Weighted clusters for the spin-1/2 XXZ model on the trellis lattice with the diagonals of its squares, J = (1, 1, 1, 1), Δ = 2

Spins 1/2 sit on the infinite trellis lattice with the diagonals of its squares. Its 2D cell has two sites (A1, A2), and A1(1,0) is A1 shifted by (1,0) cells. Each cell's seven bonds form four symmetry classes:
class 1, J₁ = 1: A1–A1(1,0), A2–A2(1,0) (making chains)
class 2, J₂ = 1: A1–A2(0,−1), A1–A2(1,−1) (making chains)
class 3, J₃ = 1: A1–A2 (making dimers)
class 4, J₄ = 1: A1–A2(1,0), A1–A2(−1,0) (diagonals, making chains)
H = Σ J (SˣᵢSˣⱼ + SʸᵢSʸⱼ + Δ SᶻᵢSᶻⱼ) counts each bond once, with Δ = 2 and ħ = 1. Bound the ground-state energy per site, e.

Bounds are rounded outwards (lower ones down, upper ones up). Unless stated otherwise, gaps and percentages come from the printed numbers.

Let t₁, t₂, t₃, t₄ be the means of ⟨SˣSˣ + SʸSʸ⟩ over each class and z₁, z₂, z₃, z₄ those of ⟨SᶻSᶻ⟩ over each class. Then e = t₁ + t₂ + 0.5 t₃ + t₄ + 2z₁ + 2z₂ + z₃ + 2z₄. One bond splits by its total Sᶻ, with levels −1, 0, 0.5. Term by term, e ≥ −(7/2) × 1 = −3.5000.

Any state bounds e from above. These repeat a unit along the given cell vectors, perhaps with commuting or disjoint gates on top, so that interval arithmetic can evaluate them on the infinite lattice.
optimized unit | repeated by | e ≤
two unentangled spins | (1,0) (0,1) | −0.75 + 10⁻⁶
two spins with 7 commuting gates exp(−iθSᶻSᶻ), one a bond, in local axes | (1,0) (0,1) | −0.8607
one 16-site cluster | (3,1) (2,−2) | −0.8344
one 16-site cluster joined by four 4-site gates | (3,1) (2,−2) | −0.8631

For Anderson's cluster bound, spread one cell's total couplings, 2 for t₁, 2 for t₂, 1 for t₃, 2 for t₄, 4 for z₁, 4 for z₂, 2 for z₃ and 4 for z₄, over the matching terms in a cluster, to make an operator W. Averaged over its symmetry copies, ⟨W⟩ = 2e in the ground state, so e ≥ λ/2 for its lowest eigenvalue λ. The weights can be tuned, and other terms added with weights that cancel over equivalent places, since neither changes that average. These are six of 50 clusters tried with tuned weights, each the best trade-off of bound and simplicity in its size range, except V, picked as a weaker contrast:
I, a triangle with three of its ten neighbours: A1, A2, A2(1,0), A1(1,0), A1(0,1), A2(−1,0)
II, A1 with its seven neighbours: A1, A2, A1(1,0), A1(−1,0), A2(1,0), A2(−1,0), A2(0,−1), A2(1,−1)
III, a class-3 bond with its eight neighbours: A1, A2, A1(1,0), A1(−1,0), A2(1,0), A2(−1,0), A1(0,1), A2(0,−1), A1(−1,1), A2(1,−1)
IV, a tetrahedron with eight of its ten neighbours: A1, A2, A1(1,0), A2(1,0), A1(0,1), A1(−1,0), A2(−1,0), A1(−1,1), A2(1,−1), A1(2,0), A2(2,0), A2(0,−1)
V, a tetrahedron with eight of its ten neighbours: A1, A2, A1(1,0), A2(1,0), A1(−1,0), A2(−1,0), A1(2,0), A2(2,0), A2(0,−1), A1(1,1), A1(−1,1), A2(2,−1)
VI, a tetrahedron with its ten neighbours: A1, A2, A1(1,0), A2(1,0), A1(0,1), A2(1,−1), A1(−1,0), A2(−1,0), A1(2,0), A2(2,0), A2(0,−1), A1(1,1), A1(−1,1), A2(2,−1)

The table has certified lower bounds on e, with the number of free weights in brackets. The gap is from a row's best bound to the best trial state's energy, relative to that energy's magnitude, 0.8631.
cluster | sites | bonds by class | equal weights | tuned weights | added pair terms | added four-site terms | gap | seconds
I | 6 | 3+2+2+3 | −1.3683 | −1.1377 (12) | −1.1368 (14) | −1.1319 (42) | 31% | 0.2
II | 8 | 5+4+3+4 | −1.1225 | −0.9706 (10) | −0.9531 (14) | −0.9420 (69) | 9.1% | 0.6
III | 10 | 6+8+3+4 | −1.0916 | −0.9503 (6) | −0.9403 (8) | not run | 8.9% | 0.6
IV | 12 | 8+8+4+6 | −1.0714 | −0.9415 (22) | −0.9306 (42) | not run | 7.8% | 5
V | 12 | 6+8+4+6 | −1.0880 | −1.0211 (8) | −1.0135 (12) | not run | 17% | 1
VI | 14 | 10+12+4+6 | −1.1163 | −0.9286 (12) | −0.9173 (24) | not run | 6.3% | 6
On VI, tuned weights close 74% of the gap from −1.1163 and added pair terms 4.5%. The 10 sites of III beat the 12 of V by 0.0732.

Number the sites of III from 1 to 10. Each row's terms share its weight evenly.
for | terms | equal weight | mean in a ground state of that W | tuned weight
t₁ | 1–3, 1–4, 2–5, 2–6 | 4/3 | −0.098 | 1.908
t₁ | 7–9, 8–10 | 2/3 | −0.483 | 0.092
t₂ | 1–8, 1–10, 2–7, 2–9 | 1 | −0.005 | 1.445
t₂ | 3–10, 4–8, 5–7, 6–9 | 1 | −0.064 | 0.555
t₃ | 1–2 | 1/3 | 0.074 | 0.718
t₃ | 3–5, 4–6 | 2/3 | 0.041 | 0.282
t₄ | 1–5, 1–6, 2–3, 2–4 | 2 | −0.222 | 2
z₁ | 1–3, 1–4, 2–5, 2–6 | 8/3 | −0.162 | 3.258
z₁ | 7–9, 8–10 | 4/3 | −0.239 | 0.742
z₂ | 1–8, 1–10, 2–7, 2–9 | 2 | −0.004 | 2.879
z₂ | 3–10, 4–8, 5–7, 6–9 | 2 | −0.014 | 1.121
z₃ | 1–2 | 2/3 | 0.141 | 0.907
z₃ | 3–5, 4–6 | 4/3 | 0.172 | 1.093
z₄ | 1–5, 1–6, 2–3, 2–4 | 4 | −0.201 | 4
Equal weights let t₁ be −0.483 on 7–9 but −0.098 on the equivalent 1–3. Tuning gives these two terms the weights 0.046 and 0.48, and both means become −0.077 in a mixture of the tuned W's lowest states. For total Sᶻ = 0, 1, 2, 3, 4, W's lowest levels are −1.9005, −1.9005, −1.9006, −1.8730, 0.1289, and no other sector goes below the least of them. With these rounded weights, interval Cholesky factorization proves W ≥ −1.9007, so e ≥ −0.9504. The table's −0.9503 comes from a separate certificate, with the weights tuned to seven decimals.

That optimum still tells apart operators that the lattice makes equivalent. Added terms equalize the sets (a) and (b) in turn.
set | added terms | mean just before its turn | weight
(a) | Sᶻ₁Sᶻ₇, Sᶻ₂Sᶻ₁₀, Sᶻ₂Sᶻ₈, Sᶻ₁Sᶻ₉ | 0.052 | −0.914
(a) | Sᶻ₄Sᶻ₉, Sᶻ₆Sᶻ₈, Sᶻ₃Sᶻ₇, Sᶻ₅Sᶻ₁₀ | 0.082 | 0.914
(b) | SˣSˣ + SʸSʸ on 1–7, 1–9, 2–8, 2–10 | 0.017 | −0.158
(b) | SˣSˣ + SʸSʸ on 3–7, 4–9, 5–10, 6–8 | 0.060 | 0.158
The 14 earlier weights are now 1.91, 0.09, 1.43, 0.57, 0.663, 0.337, 2, 3.374, 0.626, 3.556, 0.444, 0.557, 1.443, 4. With this rounding, W ≥ −1.8807, so e ≥ −0.9404, a gain of 0.01. With unrounded weights, the two steps bring 83% and 17% of the gain. The table's −0.9403 comes from a separate certificate, with the weights tuned to seven decimals.

The best lower bound is the table's entry for VI with added pair terms, whose certificate isn't printed. So −0.9173 ≤ e ≤ −0.8631, which is 0.1131 to 0.1673 below the unentangled state's −0.75. Diagonalizing 16 sites with periods (4,0) (1,−2) gives an uncertified −0.9062.
uncertified mean | optimum of cluster VI | best trial state | difference × coefficient in e
t₁ | −0.0786 | 0.0192 | 0.0978
t₂ | −0.0770 | −0.0881 | −0.0111
t₃ | 0.0229 | −0.0764 | −0.0497
t₄ | −0.1809 | −0.0960 | 0.0849
z₁ | −0.0718 | 0.2054 | 0.5544
z₂ | −0.0664 | −0.2144 | −0.2960
z₃ | 0.0580 | −0.2119 | −0.2699
z₄ | −0.1868 | −0.2151 | −0.0566
The last column adds up to 0.0538, which differs from cluster VI's gap of 0.0542 owing to rounding.

Retuning cluster IV, without added terms, at other values of Δ gives these bounds, beside some of its uncertified means:
Δ | e ≥ | z₁ | z₂ | z₃ | z₄
0.5 | −0.5761 | −0.04 | −0.05 | 0.01 | −0.10
1 | −0.6769 | −0.05 | −0.06 | 0.03 | −0.13
1.5 | −0.8004 | −0.06 | −0.07 | 0.04 | −0.16
2.5 | −1.0955 | −0.05 | −0.09 | 0.04 | −0.20
3 | −1.2584 | −0.04 | −0.09 | 0.04 | −0.21
4 | −1.6010 | −0.03 | −0.10 | 0.03 | −0.23
Used as a trial state at another Δ, the original ground state has energy e + (z₁ + z₂ + 0.5 z₃ + z₄)(Δ − 2), which can't be below that row's bound. Since e ≤ −0.8631, Δ = 4 gives z₁ + z₂ + 0.5 z₃ + z₄ ≥ (−1.6010 + 0.8631)/2 ≥ −0.369 and Δ = 0.5 gives z₁ + z₂ + 0.5 z₃ + z₄ ≤ (−0.5761 + 0.8631)/(−1.5) ≤ −0.191.